The ground-state spin of Mn₄Fe₂ as a 6-site fragment of the triangular lattice

Sites 1, 2, 3, 6 are Mn²⁺ (s = 5/2); sites 4, 5 are Fe³⁺ (s = 5/2). H = Σ J Sᵢ·Sⱼ over 8 bonds (model values, cm⁻¹):
J = 60 on 4–5
J = 4 on 3–4, 3–5, 4–6, 5–6
J = 3 on 1–2, 1–3, 2–3
Without diagonalizing, which total spin from 0 to 15 has the least energy E(S)? M is the total Sᶻ.

Bounds are rounded outwards (lower ones down, upper ones up). Differences and the percentage come from the printed bounds.

Lieb–Mattis fails on the loop 1–2–3–1, with its 3 antiferromagnetic bonds. A best collinear state turns 2, 4 down and frustrates 1–3, 3–5, 5–6, for an energy −531.25 + 2×68.75 = −393.75 and |M| = 5. Others tie with it at |M| = 0.

S(A) sums the spins on the sites A, and a ⊗ b → c gives the sizes of two spins and of their sum. In a coupled state Sᵢ acts as gᵢS(A) (projection theorem), with g = 1 at first. Joining A to B adds the energy K times the product S(A)·S(B), where K = Σ J gᵢgⱼ over the bonds between them:
  S₂ with S₃, 5/2 ⊗ 5/2 → 2: product (6 − 8.75 − 8.75)/2 = −5.75, K = 3, energy −17.25; g scales by 1/2 and 1/2.
  S₄ with S₅, 5/2 ⊗ 5/2 → 0: product (0 − 8.75 − 8.75)/2 = −8.75, K = 60, energy −525.
  S₁ with S(2,3), 5/2 ⊗ 2 → 1/2: product (0.75 − 8.75 − 6)/2 = −7, K = 2×3×(1/2) = 3, energy −21; g scales by (8.75 − 7)/0.75 = 7/3 and −4/3.
  S(1,2,3) with S₆, 1/2 ⊗ 5/2 → 3: product (12 − 0.75 − 8.75)/2 = 1.25, K = 0, energy 0.
So min E ≤ −17.25 − 525 − 21 = −563.25, with S = 3 carried by S(1,2,3,6). DMRG finds nothing lower, which leaves E(3) ≤ −563.25. Any sector with a lower bound above that is out.

Split H − 10.5M into solvable pieces, whose minima add up to a lower bound. M′ is a piece's own M:
  52 S₄·S₅ is least at 5/2 ⊗ 5/2 → 0: 52×(−8.75) = −455
  1.5 S(1,2,3)² − 10.5M′ is least at spin 5/2: 1.5×8.75 − 10.5×(5/2) = −13.125
  2 S(3,4,5)² is least at spin 1/2: 2×0.75 = 1.5
  2 S(4,5,6)² − 10.5M′ is least at spin 5/2: 2×8.75 − 10.5×(5/2) = −8.75
Bonds in several pieces get their full J: 52 + 2×4 = 60 on 4–5. The pieces' fields total 10.5 on every site. Subtract the squares' s(s+1) terms, 144.375. The sum is −455 − 13.125 + 1.5 − 8.75 − 144.375 = −619.75, so at M = S, E(S) ≥ −619.75 + 10.5S. That reaches −563.25 at S ≈ 5.38, and excludes S ≥ 6.

A moment bound minimizes ⟨H⟩ requiring only ⟨O†O⟩ ≥ 0 for spin polynomials O of a given degree (at degree 3, scalars and vectors on connected sites), and that S² acts as S(S+1) in the moments used. Optimality adds two facts about a sector's lowest state: ⟨[H, Sᵢ·Sⱼ×Sₖ]⟩ = 0, and ⟨[O, [H, O]]⟩ ≥ 0 for O = Σ c Sᵢ·Sⱼ. Certified bounds on E(S) (costs are for S = 3), with a dash where one wasn't run:
S | multiplets | degree 1 (8 moments, <0.1 s) ≥ | degree 2 (57, <0.1 s) ≥ | + optimality (57, <0.1 s) ≥ | + degree 3 (173, 0.2 s) ≥ | trial ≤
0 | 111 | −559.66 | – | – | – | –
1 | 315 | −567.16 | −558.76 | – | – | −558.74
2 | 475 | −569.03 | −563.26 | −563.26 | −563.26 | −563.24
3 | 575 | −567.89 | −563.26 | −563.26 | −563.26 | −563.25
4 | 609 | −563.84 | −558.76 | −558.76 | −558.76 | −558.74
5 | 581 | −556.92 | – | – | – | –
The spins not listed are already excluded.

Degree 1 removes S = 0 and 5; degree 2 removes S = 1 and 4; optimality removes none; degree 3 removes none. E(3) is enclosed to 0.01 cm⁻¹ (0.0018% of 563.25). The bounds don't decide between S = 2 and 3. The trial energy for S = 2 is within 0.01 cm⁻¹ of that for 3, and E(2) is enclosed to 0.02. The collinear 0 and 5 are ruled out.

Uncertified mean ⟨Sᶻᵢ⟩ at M = S = 3 in the last relaxation (DMRG state in brackets): 0.18 (−0.33) on {1,2}, 0.15 (1.17) on {3}, 0.00 (0.00) on {4,5}, 2.50 (2.50) on {6}. Over all sites they add up to M, apart from rounding.